The transverse-field Ising model on a sawtooth ring of 3 triangles, at Γ = 4

With Pauli matrices on 6 sites, H = C − Γ Σ Xᵢ and C = Σ J ZᵢZⱼ over 9 bonds:
J = 1 on 1–2, 1–3, 1–5, 1–6, 2–3, 3–4, 3–5, 4–5, 5–6
Bound the lowest energy E₀.

Bounds are rounded outwards (lower ones down, upper ones up), and the values g(b) are rounded down before they are summed. Errors come from the printed bounds.

C is least, −3, in 26 configurations, such as {1,4} down, which frustrates 2–3, 3–5, 5–6. So −3 − 6×4 = −27 ≤ E₀ ≤ −24, the energy with every X = 1. Give each site half of its bonds' energy, of size at most ½Σ|J|. Xᵢ anticommutes with that, so E₀ ≥ −3×√(4² + 1²) − 3×√(4² + 2²) ≥ −25.786. That ignores frustration. Sharing out only 0.85C, and bounding the rest by C's minimum, E₀ ≥ −0.15×3 − 3×√(4² + 0.85²) − 3×√(4² + 1.7²) ≥ −25.757.

No off-diagonal element is positive, so E₀ ≥ min Hψ/ψ over configurations, for any ψ > 0 (Barta). Take ψ = r^(C/2) with r = 0.895. If flipping site i raises C by 2bᵢ, then Hψ/ψ = Σ g(bᵢ) with g(b) = −b/2 − 4×0.895ᵇ, which is at least −4.567 at b = 4, −4.205 at 2, −4 at 0, −3.994 at −2, −4.235 at −4. The worst configuration at each value of C:
C | configurations | down spins of the worst | Hψ/ψ
−3 | 26 | {1,4} | g(4) + g(2) + 4g(0) ≥ −24.772
1 | 30 | {1} | g(4) + 2g(0) + 3g(−2) ≥ −24.549
5 | 6 | {2} | g(2) + 4g(−2) + g(−4) ≥ −24.416
9 | 2 | {} | 3g(−2) + 3g(−4) ≥ −24.687
So Barta's bound is E₀ ≥ −24.772.

The eigenvector certifies −24.48619 ≤ E₀ ≤ −24.48618. It has mean X ≈ 0.98, and weight ≈ 0.55 on the 26 minima of C. Optimized Barta and Rayleigh bounds, with sizes counted after symmetry, and errors from that upper end relative to the 0.48618 that it gains below −24:
  log ψ ∝ C (1 parameter): −24.759 (56%) and −24.4840 (0.45%)
  a weight per bond (2 parameters): −24.749 (54%) and −24.4843 (0.39%)
  + ZᵢZⱼ at distance 2 (4 parameters): −24.505 (3.9%) and −24.48617 (<0.01%)
  + any function of each bᵢ (6 parameters): −24.48706 (0.18%) and −24.48618 (<0.01%)
Minimizing ⟨H⟩ subject only to ⟨O†O⟩ ≥ 0 needs no enumeration. It gives −24.4926 (1.3%; 14 moments) with O spanned by 1 and single Paulis, −24.4926 (1.3%; 24 moments) with bond ZZ too and −24.48619 (<0.01%; 92 moments) with all bond strings.

The two simple lower bounds at other fields, each retuned, with wC shared out among the sites and the rest bounded by C's minimum:
Γ | w | anticommutation ≥ | r | Barta ≥ | E₀ ≤
0.25 | 0.05 | −4.43 | 0.52 | −4.09 | −3.90
1 | 0.2 | −8.70 | 0.722 | −7.80 | −7.39
3 | 0.65 | −20.07 | 0.867 | −18.96 | −18.62
10 | 1 | −60.75 | 0.9533 | −60.35 | −60.21